An angle-dependent inverse-square term in three dimensions

(a) In polar coordinates in three dimensions, let K = −∇² − 1/r + V(θ)/r² with V = 4 − 6 cos θ − cos²θ (ħ²/2m = 1). Decide whether K is bounded below, and if so enclose its lowest energy E₀.
(b) As in (a), with V = 5 − 6 cos θ − 2 cos²θ.
(c) As in (a), with V = 7 − 6 cos θ − 6 cos²θ.

Bounds are rounded outwards (lower ones down, upper ones up). Gaps and percentages come from the rounded numbers as printed.

(a) Let Λ be the lowest level of the angular operator H = L² + V. The radial problem has Λ/r², so by Hardy's inequality K is bounded below if Λ > −1/4, and not if Λ < −1/4. The ground state of H has no node, so work among functions of θ alone. The angular Laplacian is Δψ = ψ″ + ψ′ cot θ, with weight sin θ. With c = cos θ ∈ [−1, 1], V = −c² − 6c + 4.

For real W(θ), integrating ‖ψ′ + Wψ‖² by parts gives H = A†A + U, with A = d/dθ + W and U = V + div W − W², where div W = W′ + W cot θ. As A†A ≥ 0, Λ ≥ inf U, and a number lies under U if the difference can be written with no negative term. With W = (bc + a) sin θ, U = b²c⁴ + 2abc³ + (a² − b² + 3b − 1)c² + (−2ab + 2a − 6)c − a² − b + 4, and inf U is largest near a = 1.92 and b = −0.259. For W = (77/40 − 21c/80) sin θ,
  div W = −63c²/80 + 77c/20 + 21/80 and W² = −441c⁴/6400 + 1617c³/1600 − 931c²/256 − 1617c/1600 + 5929/1600
  U = 441c⁴/6400 − 1617c³/1600 + 2367c²/1280 − 1823c/1600 + 891/1600
  U − 13/40 = (1 − c)[(c − 1/2)²(2743/3200 − 441c/6400) + (1 − c)(447/25600 − c/64) + 3/25600] ≥ 0
so Λ ≥ 13/40 = 0.325.

Take ψ = 1 + 3c + 2c², so that ψ′ = (−4c − 3) sin θ. Averaging over the normalized measure, ⟨cⁿ⁺²⟩/⟨cⁿ⟩ = (n + 1)/(n + 3) and odd moments vanish, so ⟨c²⟩ = 1/3, ⟨c⁴⟩ = 1/5 and ⟨c⁶⟩ = 1/7. Then
  norm = ⟨4c⁴ + 12c³ + 13c² + 6c + 1⟩ = 4/5 + 13/3 + 1 = 92/15
  kinetic = ⟨−16c⁴ − 24c³ + 7c² + 24c + 9⟩ = −16/5 + 7/3 + 9 = 122/15
  potential = ⟨−4c⁶ − 36c⁵ − 69c⁴ − 36c³ + 15c² + 18c + 4⟩ = −4/7 − 69/5 + 5 + 4 = −188/35
and Λ ≤ (122/15 − 188/35)/(92/15) = 145/322 < 0.4504.

So K is bounded below. Its Friedrichs extension has E₀ = −1/(1 + 2√(Λ + 1/4))², which increases with Λ: E₀ ≥ −1/(1 + 2√(23/40))² > −0.1579 and E₀ ≤ −1/(1 + 2√(451/644))² < −0.1398.

So −0.1579 ≤ E₀ ≤ −0.1398, a gap of 12% of the binding energy. Numerically (uncertified) E₀ ≈ −0.15339. On the same scale the lower bound misses it by 2.9%, and the upper by 8.9%.

(b) With c = cos θ ∈ [−1, 1], V = −2c² − 6c + 5.

With W = (bc + a) sin θ, U = b²c⁴ + 2abc³ + (a² − b² + 3b − 2)c² + (−2ab + 2a − 6)c − a² − b + 5, and inf U is largest near a = 2.06 and b = −0.198. For W = (41/20 − 3c/16) sin θ,
  div W = −9c²/16 + 41c/10 + 3/16 and W² = −9c⁴/256 + 123c³/160 − 26671c²/6400 − 123c/160 + 1681/400
  U = 9c⁴/256 − 123c³/160 + 10271c²/6400 − 181c/160 + 197/200
  U − 18/25 = (c − 3/5)²[(1 − c)(177/256 − 9c/256) + 37/1280] + (91/16000 − 17c/3200) ≥ 0
so Λ ≥ 18/25 = 0.72.

Take ψ = 1 + 3c + 2c², so that ψ′ = (−4c − 3) sin θ. Averaging over the normalized measure, ⟨cⁿ⁺²⟩/⟨cⁿ⟩ = (n + 1)/(n + 3) and odd moments vanish, so ⟨c²⟩ = 1/3, ⟨c⁴⟩ = 1/5 and ⟨c⁶⟩ = 1/7. Then
  norm = ⟨4c⁴ + 12c³ + 13c² + 6c + 1⟩ = 4/5 + 13/3 + 1 = 92/15
  kinetic = ⟨−16c⁴ − 24c³ + 7c² + 24c + 9⟩ = −16/5 + 7/3 + 9 = 122/15
  potential = ⟨−8c⁶ − 48c⁵ − 78c⁴ − 30c³ + 27c² + 24c + 5⟩ = −8/7 − 78/5 + 9 + 5 = −96/35
and Λ ≤ (122/15 − 96/35)/(92/15) = 283/322 < 0.8789.

So K is bounded below. Its Friedrichs extension has E₀ = −1/(1 + 2√(Λ + 1/4))², which increases with Λ: E₀ ≥ −1/(1 + 2√(97/100))² = −1/(1 + √97/5)² > −0.1134 and E₀ ≤ −1/(1 + 2√(727/644))² < −0.1024.

So −0.1134 ≤ E₀ ≤ −0.1024, a gap of 9.9% of the binding energy. Numerically (uncertified) E₀ ≈ −0.11160. On the same scale the lower bound misses it by 1.6%, and the upper by 8.2%.

(c) With c = cos θ ∈ [−1, 1], V = −6c² − 6c + 7.

With W = a sin θ, U = (a² − 6)c² + (2a − 6)c + 7 − a², and inf U is largest near a = 2.56. For W = (51/20) sin θ,
  div W = 51c/10 and W² = 2601/400 − 2601c²/400
  U = 201c²/400 − 9c/10 + 199/400
  U − 37/400 = 201c²/400 − 9c/10 + 81/200 = (1/2)(c − 9/10)² + c²/400 ≥ 0
so Λ ≥ 37/400 > 0.092.

Take ψ = 1 + 4c + 4c², so that ψ′ = (−8c − 4) sin θ. Averaging over the normalized measure, ⟨cⁿ⁺²⟩/⟨cⁿ⟩ = (n + 1)/(n + 3) and odd moments vanish, so ⟨c²⟩ = 1/3, ⟨c⁴⟩ = 1/5 and ⟨c⁶⟩ = 1/7. Then
  norm = ⟨16c⁴ + 32c³ + 24c² + 8c + 1⟩ = 16/5 + 8 + 1 = 61/5
  kinetic = ⟨−64c⁴ − 64c³ + 48c² + 64c + 16⟩ = −64/5 + 16 + 16 = 96/5
  potential = ⟨−96c⁶ − 288c⁵ − 224c⁴ + 32c³ + 114c² + 50c + 7⟩ = −96/7 − 224/5 + 38 + 7 = −473/35
and Λ ≤ (96/5 − 473/35)/(61/5) = 199/427 < 0.467.

So K is bounded below. Its Friedrichs extension has E₀ = −1/(1 + 2√(Λ + 1/4))², which increases with Λ: E₀ ≥ −1/(1 + 2√(137/400))² > −0.213 and E₀ ≤ −1/(1 + 2√(1223/1708))² < −0.137.

So −0.213 ≤ E₀ ≤ −0.137, a gap of 37% of the binding energy. Numerically (uncertified) E₀ ≈ −0.2043. On the same scale the lower bound misses it by 4.3%, and the upper by 33%.